Raising a 2-RDM bound without knowing the answer: 7 electrons in 7 orbitals of the radical cation of pyrrolidine with its N–H12 bond stretched to 1.20 Å

C₄H₉N⁺, the radical cation of pyrrolidine (SMILES C1CCNC1, with its heavy atoms numbered from the left), with its N–H12 bond stretched from 1.01 to 1.20 Å. Bond lengths in Å: C3–H10, C5–H14 1.10. We keep 7 electrons in 7 delocalized ROHF/6-31G orbitals of the doublet, named by their main parts, and freeze the other 32. Filled in the mean field: 1 = σ(N–H12), 2 = σ(C3–H10) − σ(C5–H14), 3 = σ(C3–H10) + σ(C5–H14). Half filled: 4 = p(N). Empty: 5 = σ*(N–H12), 6 = σ*(C3–H10) + σ*(C5–H14), 7 = σ*(C3–H10) − σ*(C5–H14).

H = Σ h_pq E_pq + ½ Σ (pq|rs)(E_pq E_rs − δ_qr E_ps), where E_pq = a_p†a_q + b_p†b_q, and a and b annihilate up and down electrons. Our bounds are for this finite model, defined by these rounded integrals, with h_pq = h_qp, (pq|rs) = (qp|rs) = (rs|pq) and all others zero. Repulsion integrals under 15 were replaced by their mean field. All energies are in millihartree.
h11 = −3312, h22 = −2711, h33 = −2697, h44 = −2897, h55 = −2362, h66 = −1800, h77 = −1779, h13 = 97, h15 = −322, h16 = 45, h24 = 159, h27 = −70, h35 = 17, h36 = −105, h47 = −76, h56 = 63
(11|11) = 683, (11|22) = 268, (11|33) = 280, (11|44) = 527, (11|55) = 603, (11|66) = 266, (11|77) = 256, (22|22) = 411, (22|33) = 413, (22|44) = 298, (22|55) = 243, (22|66) = 388, (22|77) = 392, (33|33) = 415, (33|44) = 298, (33|55) = 255, (33|66) = 389, (33|77) = 393, (44|44) = 613, (44|55) = 452, (44|66) = 289, (44|77) = 287, (55|55) = 615, (55|66) = 246, (55|77) = 235, (66|66) = 390, (66|77) = 394, (77|77) = 399
(13|13) = 24, (14|14) = 49, (15|15) = 155, (23|23) = 248, (24|24) = 22, (26|26) = 73, (27|27) = 78, (34|34) = 15, (36|36) = 77, (37|37) = 74, (45|45) = 20, (56|56) = 20, (67|67) = 235
(11|13) = −86, (11|15) = 73, (11|16) = −20, (11|24) = −57, (11|27) = 20, (11|36) = 31, (11|47) = 38, (11|56) = −72, (22|13) = 28, (22|15) = 32, (22|24) = 24, (22|56) = 23, (33|13) = 26, (33|15) = 30, (33|24) = 25, (33|56) = 21, (44|13) = −46, (44|15) = 139, (44|16) = −24, (44|24) = −69, (44|27) = 30, (44|35) = −17, (44|36) = 43, (44|47) = 45, (44|56) = −38, (55|13) = −76, (55|24) = −46, (55|27) = 15, (55|35) = 15, (55|36) = 21, (55|47) = 30, (55|56) = −75, (66|13) = 24, (66|15) = 28, (66|24) = 23, (66|56) = 24, (77|13) = 27, (77|15) = 30, (77|24) = 24, (77|56) = 26
(12|23) = 47, (12|67) = 44, (13|24) = 16, (13|56) = 20, (14|45) = 27, (15|16) = −28, (15|24) = −22, (15|35) = −31, (15|36) = 20, (15|47) = 16, (23|34) = 51, (23|46) = −21, (23|57) = 38, (23|67) = 229, (26|37) = 74, (26|46) = 17, (26|67) = −15, (27|36) = 77, (27|47) = 19, (34|67) = 49, (36|47) = 21, (37|46) = 17, (46|67) = −23, (57|67) = 39

We want a good lower bound on the energy E of the lowest doublet, and will compare with a trial state only at the end. The variational 2-RDM (two-electron reduced density matrix) lower bound, or bootstrap, is a semidefinite program. Its unknowns are the one- and two-body moments (expectation values), and it minimizes ⟨H⟩ under conditions that the true state meets. The moments that it finds, the minimizer, need not be those of any state. They can be taken real, and averaged over spin rotations and the changes of orbitals' signs that leave H unchanged. For an open shell, averaging over rotations makes the program smaller but the bound weaker. We start with the sum rules ⟨N⟩ = 7, ⟨E_pq N⟩ = 7⟨E_pq⟩ and ⟨S²⟩ = ¾, and with ⟨O†O⟩ ≥ 0 for every O that removes two electrons (the P condition), adds two (Q) or moves one (G). At each step we try further conditions, going on to larger ones, up to a limit, if none gains much. We shortlist them by their results, and from that list keep the cheapest that gains at least two thirds as much as the best.

For orbital 1, say, α1 = a1†a1, β1 = b1†b1, α1′ = 1 − α1, n1 = E11, m1 = 2 − n1, q1 = n1 − 1, S1 is its spin, and z1, s1 and d1 project on zero, single and double occupation. Numbers are computed in floating point unless they are called proved. Proved bounds are rounded outwards. Unproved energies and gains can be off by 1 in their last digit, as we round them so that they add up. Working uses the printed numbers, an expectation value given without working uses the unrounded moments, and a 0 may be a small number rounded.

Step 1. P, Q and G give −13423.011. We show a few of the moments, rounded, in units of 10⁻⁴.
moment | meaning | minimizer
n5 | electrons in σ*(N–H12) | 332
m1 | holes in σ(N–H12) | 330
m3 | holes in orbital 3 | 177
m1n5 | holes in σ(N–H12) times electrons in σ*(N–H12) | 638
m3n5 | holes in orbital 3 times electrons in σ*(N–H12) | 229
m2n7 | holes in orbital 2 times electrons in orbital 7 | 225
S6·S7 | spin correlation of orbital 6 and orbital 7 | −49
S2·S3 | spin correlation of orbital 2 and orbital 3 | −45
S2·S4 | spin correlation of orbital 2 and p(N) | −29
E51² | a pair from σ(N–H12) to σ*(N–H12) | −2063
E72E63 | electrons from orbital 2 to orbital 7 and from orbital 3 to orbital 6 | −957
E72² | a pair from orbital 2 to orbital 7 | −942

Erdahl's T1 condition is ⟨O†O + OO†⟩ ≥ 0 for any sum O of products of three annihilators. The three-body terms cancel. T2 is like T1, but for products of a creator followed by two annihilators. The negative eigenvalues of the whole T1 matrix, over spin orbitals, add up to −1873 in those units, with most weight on products of the orbitals 145 (12%), 357 (4%), 126 (4%) and 346 (4%). Those of T2 add up to −9254, led by 5†15 (3%), 1†15 (3%), 1†14 (3%) and 5†45 (3%).

To find the numbered tests, we scan thousands of simple inequalities at the minimizer, and pick a few that it breaks, favouring short ones with a large estimated gain.

(1) This tests the amplitude for moving an electron from σ(N–H12) to σ*(N–H12) with the T1 operators u = a1b4a5, v = a1b1a4 and w = a4a5b5, writing (u,v) for ⟨u†v + vu†⟩.
(u,u) = ⟨α1β4α5 + α1′β4′α5′⟩ = ⟨¼ m1 + ¼ n5 − ¼ m1q4 − ¼ m1n5 + ¼ q4n5 − ⅓ S1·S4 + ⅓ S1·S5 − ⅓ S4·S5⟩ = ¼(330) + ¼(332) − ¼(16) − ¼(638) + ¼(16) − ⅓(6) + ⅓(−12) − ⅓(−15) = 5
(v,v) = ⟨α1β1α4 + α1′β1′α4′⟩ = ⟨½ − ½ m1 + ½ q4 + z1 − ½ m1q4⟩ = 5000 − ½(330) + ½(1) + 153 − ½(16) = 4980.5
(w,w) = ⟨α4α5β5 + α4′α5′β5′⟩ = ⟨½ − ½ q4 − ½ n5 + d5 + ½ q4n5⟩ = 5000 − ½(1) − ½(332) + 157 + ½(16) = 4998.5
(u,v) = ⟨a5†b4†b1a4⟩ = ⟨⅙ E51 + ⅙ E51q4 + ⅓ E41E54⟩ = ⅙(−210) + ⅙(−1) + ⅓(−1103) ≈ −403
(u,w) = ⟨−a4†b5†b4a1⟩ = ⟨−⅙ E51 − ⅙ E51q4 − ⅓ E41E54⟩ = −⅙(−210) − ⅙(−1) − ⅓(−1103) ≈ 403
(v,w) = ⟨a5†b5†b1a1⟩ = ⟨½ E51²⟩ = ½(−2063) = −1031.5
For O = 18u + v − w, (O,O) = 324(5) + 4980.5 + 4998.5 + 36(−403) − 36(403) − 2(−1031.5) = −15354, which is impossible.

(2) An orbital that is empty or doubly occupied acts as a spin ½ (Anderson's pseudospin), which adding a pair flips. W = ¼[(n4 − 1)(n5 − 1) − (E45² + E54²)] is a product of the pseudospins of p(N) and σ*(N–H12). It is ¼ or −¾ if neither is singly occupied, and otherwise 0. So W ≤ ¼(1 − s4).
⟨¼(1 − s4) − W⟩ = ⟨¼ + ¼ q4 − ¼ s4 − ¼ q4n5 + ½ E54²⟩ = 2500 + ¼(1) − ¼(9980) − ¼(16) + ½(−16) = −6.75, which is impossible.

(3) This tests the amplitude for moving an electron from σ(N–H12) to σ*(N–H12) with the T2 operators u = a4†a1a5, v = b4†a1b1 and w = b4†a5b5.
(u,u) = ⟨α1α4′α5 + α1′α4α5′⟩ = ⟨¼ m1 + ¼ n5 + ¼ m1q4 − ¼ m1n5 − ¼ q4n5 − ⅓ S1·S4 + ⅓ S1·S5 − ⅓ S4·S5⟩ = ¼(330) + ¼(332) + ¼(16) − ¼(638) − ¼(16) − ⅓(6) + ⅓(−12) − ⅓(−15) = 5
(v,v) = ⟨α1β1β4′ + α1′β1′β4⟩ = ⟨½ − ½ m1 − ½ q4 + z1 + ½ m1q4⟩ = 5000 − ½(330) − ½(1) + 153 + ½(16) = 4995.5
(w,w) = ⟨β4′α5β5 + β4α5′β5′⟩ = ⟨½ + ½ q4 − ½ n5 + d5 − ½ q4n5⟩ = 5000 + ½(1) − ½(332) + 157 − ½(16) = 4983.5
(u,v) = ⟨a5†b4†b1a4⟩ = ⟨⅙ E51 + ⅙ E51q4 + ⅓ E41E54⟩ = ⅙(−210) + ⅙(−1) + ⅓(−1103) ≈ −403
(u,w) = ⟨−a4†b5†b4a1⟩ = ⟨−⅙ E51 − ⅙ E51q4 − ⅓ E41E54⟩ = −⅙(−210) − ⅙(−1) − ⅓(−1103) ≈ 403
(v,w) = ⟨a5†b5†b1a1⟩ = ⟨½ E51²⟩ = ½(−2063) = −1031.5
For O = 17u + v − w, (O,O) = 289(5) + 4995.5 + 4983.5 + 34(−403) − 34(403) − 2(−1031.5) = −13917, which is impossible.

Braces limit O to some orbitals. Three sets in braces give the orbitals for each of O's three factors. We can ask that a few orbitals have a positive reduced density matrix, with only the electron numbers and spins that the other orbitals can complete. Its higher moments are new unknowns, shared with any other condition on those orbitals. Occupation probabilities are only the diagonal of a density matrix: each pattern of up and down electrons on the orbitals gets a nonnegative probability.
A condition's cost is its number of Lagrange multipliers: one for an equation or inequality, and r(r + 1)/2 for each spin block with r rows, which makes 3724 for P, Q and G. Its least eigenvalue is that of its matrix at the current minimizer, in the moments' units, with a row for each distinct product of operators. Its gain is the rise in the bound when we add it and solve again. A density matrix has a row for each allowed state. Higher moments are chosen to make the least eigenvalue as large as possible, even where kept conditions share them.
To search for good orbitals for a type of condition, we estimate the gains of many choices, solve with up to three of the most promising, and list the best. Other candidates may just take the orbitals of a numbered test. In all we solve with 20 conditions, and list 12.
condition | cost | least eigenvalue | gain
(2) alone | 1 | – | 0.008
(3) alone | 1 | – | 1.140
T1 on {4}{1,5}{1,5} | 11 | −73 | 1.820
density matrix of {4,5} | 15 | −3.3 | 0.008
occupation probabilities of {1,4,5} | 36 | −0.07 | 0.000
T1 on {1,4,5} | 37 | −73 | 1.829
density matrix of {1,4,5} | 105 | −7.8 | 2.230
T1 on {4}{1,3,5}{1,5,6} | 126 | −79 | 2.332
T2 on {1,3,5}†{4}{1,5,6} | 216 | −102 | 2.319
T1 on {1,4,5,6} | 220 | −76 | 2.310
density matrices of {1,3,5}, {1,4,5} and {1,5,6} | 315 | −7.8 | 3.418
T2 on {1,4,5} | 423 | −102 | 2.181
We keep T1 on {4}{1,3,5}{1,5,6}, and the bound rises to −13420.679.

Step 2. From here on we mostly pick moments that have changed a lot, or that a test below depends on.
moment | meaning | last minimizer | minimizer
S2·S4 | spin correlation of orbital 2 and p(N) | −29 | −58
S2·S5 | spin correlation of orbital 2 and σ*(N–H12) | 4 | 29
S4·S7 | spin correlation of p(N) and orbital 7 | −8 | 2
S6·S7 | spin correlation of orbital 6 and orbital 7 | −49 | −58
E23E76 | electrons from orbital 3 to orbital 2 and from orbital 6 to orbital 7 | −116 | −134

The negative eigenvalues of T1 add up to −1832, led by 126 (6%), 145 (5%), 247 (4%) and 246 (4%). Those of T2 add up to −8711, led by 5†16 (2%), 1†15 (2%), 1†35 (2%) and 5†26 (2%).

(4) An odd number of electrons in p(N) leaves a net spin. With Y = q4 and T = S4 − 2 S6 − 2 S7, Y + 2Tz is odd, so its square is at least 1, and averaging over rotations gives 3Y² + 4T² ≥ 3.
⟨Y²⟩ = ⟨1 − s4⟩ = 10000 − 9985 = 15
⟨T²⟩ = ⟨¾ s4 + 3 s6 + 3 s7 − 4 S4·S6 − 4 S4·S7 + 8 S6·S7⟩ = ¾(9985) + 3(82) + 3(76) − 4(24) − 4(2) + 8(−58) ≈ 7395
⟨3Y² + 4T² − 3⟩ = 3(15) + 4(7395) − 30000 = −375, which is impossible.

(5) The spin of orbital 2 can't pair fully with orbital 3 and p(N) at once. They have spin j ≤ 1, and its product with a spin ½ is at least −(j + 1)/2. So S2·(S3 + S4) ≥ −s2.
⟨s2 + S2·S3 + S2·S4⟩ = 66 + (−50) + (−58) = −42, which is impossible.

Doublet or quartet limits O to that spin.
We solve with 32 conditions, and list 12. From a long list like this one we also drop some at random, but never the best of all.
condition | cost | least eigenvalue | gain
(4) alone | 1 | – | 0.024
density matrix of {4,6,7} | 105 | −1.9 | 0.069
(5) for every choice of orbitals | 105 | – | 0.058
density matrix of {1,3,5} | 105 | −3.3 | 0.306
density matrices of {1,3,5} and {1,4,5} | 210 | −3.3 | 0.966
T2 on {2,3,4}†{5}{1,2,3,5} | 276 | −35 | 0.331
density matrices of {1,3,5}, {1,4,5} and {1,5,6} | 315 | −3.3 | 1.149
density matrices of {1,3,4,5} and {1,5,6,7} | 1886 | −1.2 | 1.693
T2 on {1,2,3}†{1,3,4}{1,2,4,5} | 2208 | −31 | 0.399
T1 on {1,2,3,5,6,7} | 2695 | −34 | 1.629
quartet T2 on {1,2,3,5,6}†{1,3,4,5,6,7}{2,3,4,5,6,7} | 5565 | −43 | 1.621
all of T1 | 6958 | −52 | 3.020
We keep all of T1, and the bound rises to −13417.659.

Step 3.
moment | meaning | last minimizer | minimizer
m1n6 | holes in σ(N–H12) times electrons in orbital 6 | 211 | 43
n5n6 | electrons in σ*(N–H12) times electrons in orbital 6 | 215 | 45
S2·S4 | spin correlation of orbital 2 and p(N) | −58 | −4
E32² | a pair from orbital 2 to orbital 3 | 65 | 49
E51² | a pair from σ(N–H12) to σ*(N–H12) | −1952 | −1986

The negative eigenvalues of T2 add up to −381, led by 3†27 (4%), 3†26 (4%), 6†37 (3%) and 2†37 (3%).

We solve with 8 conditions, and list 6.
condition | cost | least eigenvalue | gain
density matrix of {1,2,4,5} | 943 | −0.15 | 0.104
quartet T2 on {1,5,6,7}†{1,4,5,6,7}{3,4,5,6,7} | 1830 | −1.5 | 0.030
density matrices of {1,3,4,5} and {1,5,6,7} | 1886 | −0.09 | 0.113
density matrices of {1,2,4,5} and {2,3,6,7} | 1886 | −0.88 | 0.161
quartet T2 | 10878 | −2.3 | 0.099
T2 on {1,2,3,4,5,6,7}†{2,3,4,6,7}{2,3,4,6,7} | 17885 | −21 | 0.077
We keep the density matrices of {1,2,4,5} and {2,3,6,7}, and the bound rises to −13417.498.

We stop here, as the conditions' gains have become small next to their total so far.

How much is still missing? The bound has risen by 5.513, while the sum of T2's negative eigenvalues, in units of 10⁻⁴, has gone from −9254 to −170. But that sum can't see what T2 itself misses, so a small one doesn't mean a small gap. To know, we need an upper bound.
A configuration lists the number of electrons in each orbital. The upper bound comes from a trial state, here the lowest doublet eigenvector, at −13416.595. Its main configurations, with their weights rounded down, are 2221000 96.8%, 0221200 0.99%, 2111011 0.72%, 1221100 0.32%, 2201020 0.18%, 2021002 0.18%. So the gap was 6.416 and is now 0.903, with 86% of it closed.

T2′ extends T2 by letting each of its two squares add its own single annihilators, on any of the same orbitals, to O.
These three additions cost 8970. Leaving out each addition in turn would lose 0.000, 2.484 and 0.161. So T1 on {4}{1,3,5}{1,5,6} could now be dropped. For comparison, P, Q and G would leave 1.064 with all of T1 at a cost of 6958, or 0.127 with all of T2′ at a cost of 74781.

For the member of the multiplet with Sz = S, which S₊ annihilates, instead of the average over rotations, P, Q and G alone would cost 10675 and leave an energy gap of 2.352.

For the conditions that we kept, the Lagrange multipliers write H as a constant plus terms with nonnegative expectation values (a sum-of-squares certificate, too long to print). Rounding them and the trial state, checking in exact arithmetic and rounding the result outwards proves −13417.499 ≤ E ≤ −13416.595.
Evaluating the certificate in the trial state shows where the remaining gap is, rounded so as to add up: 0.034 in P, 0.011 in Q, 0.237 in G, 0.472 in all of T1 and 0.149 in the density matrices of {1,2,4,5} and {2,3,6,7}. The other condition has under 0.001.